Free energy of a sixteen-vertex model on the square lattice

Each edge of the infinite square lattice is empty (0) or carries a bond (1). A vertex has Boltzmann weight 3 with no bond; 2 with two bonds at a right angle or four bonds; and is otherwise forbidden. Bound κ = lim Z^(1/N), where Z sums these weights on a rectangle of N vertices, with the outgoing edges free. The free energy per vertex is −kT ln κ.

Bounds are rounded outwards (lower ones down, upper ones up), and the gaps between them come from the printed numbers.

Let λₙ and μₙ be the growth factors of Z per row on an open strip and on a cylinder, with rows of n vertices. Building Z column by column instead uses a matrix S that is symmetric, because the weights are mirror symmetric. Rayleigh's principle for S, with half of a strip as trial vector, gives κ^(n−m) ≥ λₙ/λₘ for even m < n, and tr Sⁿ gives κⁿ ≤ μₙ for even n (Calkin–Wilf).

Each growth factor is the top eigenvalue of a transfer matrix T, in which a row stands for the n edges that lead to the next. Rows equivalent under spatial symmetry form one class, as do those joined by a slash, which continue alike. Entry (i, j) sums the weights of all rows of class j that can follow one of class i. Rows that are forbidden, or that nothing can follow, are left out.

With no vertices a row is one free edge, so λ₀ = 2.
Strip of 1, on 0, 1: T = [3 4; 4 2], so λ₁ = (5 + √65)/2 ≈ 6.5311.
Strip of 2, on 00, 01, 11: T = [9 12 8; 6 8 4; 8 8 4] has the characteristic factor x³ − 21x² − 28x + 32, so λ₂ ≈ 22.197.
Cylinder of 2, joined both ways round, on 00, 01, 11: T = [9 0 8; 0 8 0; 8 0 4] has the characteristic factor x² − 13x − 28, so μ₂ = (13 + √281)/2 ≈ 14.882.
Strip of 3, on 000, 001, 010, 011, 101, 111: T = [27 36 0 24 12 16; 18 12 12 28 0 8; 0 24 0 0 16 8; 12 28 0 8 8 8; 12 0 16 16 0 0; 16 16 8 16 0 8] maps (9, 6, 3, 5, 3, 5) to (695, 450, 232, 380, 236, 384), so 450/6 ≤ λ₃ ≤ 236/3. Numerically, λ₃ ≈ 76.352.
Cylinder of 3, on 000, 001/111, 011: T = [27 0 36; 0 32 0; 12 0 16], so μ₃ = 43.
Strip of 4, on 0000, 0001, 0010, 0011, 0101, 0110, 0111, 1001, 1011, 1111: T = [81 108 0 72 0 36 48 36 48 32; 54 36 36 60 24 24 32 0 24 16; 0 36 36 24 24 0 24 24 32 16; 36 60 24 32 0 24 40 24 16 16; 0 24 24 0 32 0 16 0 16 0; 36 48 0 48 0 0 0 32 32 16; 24 32 24 40 16 0 16 16 16 16; 36 0 48 48 0 32 32 0 0 16; 24 24 32 16 16 16 16 0 16 0; 32 32 32 32 0 16 32 16 0 16] maps (50, 30, 16, 28, 7, 23, 19, 21, 15, 21) to (13194, 8060, 4272, 7272, 1872, 6072, 4992, 5592, 3904, 5616), so 7272/28 ≤ λ₄ ≤ 8060/30. Numerically, λ₄ ≈ 264.39.
Cylinder of 4, on 0000, 0001, 0011, 0101, 0111, 1111: T = [81 0 144 0 0 32; 0 72 0 0 56 0; 36 0 80 0 0 16; 0 0 0 32 0 0; 0 56 0 0 32 0; 32 0 64 0 0 16] has the characteristic factor x³ − 177x² + 1824x − 3328, so μ₄ ≈ 166.14.

Each eigenvalue lies between a Rayleigh quotient and the largest ratio (Tv)ᵢ/vᵢ of a positive vector (Collatz–Wielandt), and what follows uses those enclosures unrounded, or the exact values. The table skips some odd n, takes the best m, and gives the least gap so far in ln κ over the estimated entropy, Δ ≈ 0.36 per vertex.
n | m | κ ≥ | κ ≤ | gap/Δ | time
1 | 0 | 3.2655 | – | – | <0.01 s
2 | 0 | 3.3314 | 3.8577 | 41% | <0.01 s
3 | 2 | 3.4398 | – | 32% | <0.01 s
4 | 2 | 3.4512 | 3.5903 | 11% | <0.01 s
5 | 4 | 3.4772 | – | 8.9% | <0.01 s
6 | 4 | 3.4822 | 3.5444 | 4.9% | <0.01 s
8 | 6 | 3.4976 | 3.5310 | 2.6% | <0.01 s
10 | 8 | 3.5067 | 3.5261 | 1.5% | <0.01 s
12 | 10 | 3.5125 | 3.5241 | 0.92% | 0.04 s
14 | 12 | 3.5162 | 3.5233 | 0.56% | 0.1 s
16 | 14 | 3.5185 | 3.5228 | 0.34% | 0.8 s

Parity matters here: μ₃^(1/3) = 3.503 is below κ.

Altogether 1.2580 ≤ ln κ ≤ 1.2593. With all weights raised to the powers 1 ∓ 0.1, μ₁₆ gives κ ≤ 3.2218 and κ ≤ 3.8586. As ln κ is convex in that power, chords to κ ≥ 3.5185 bound its slope, the mean log weight per vertex: 0.880 ≤ ⟨ln w⟩ ≤ 0.923. So the entropy has 0.335 ≤ ln κ − ⟨ln w⟩ ≤ 0.380.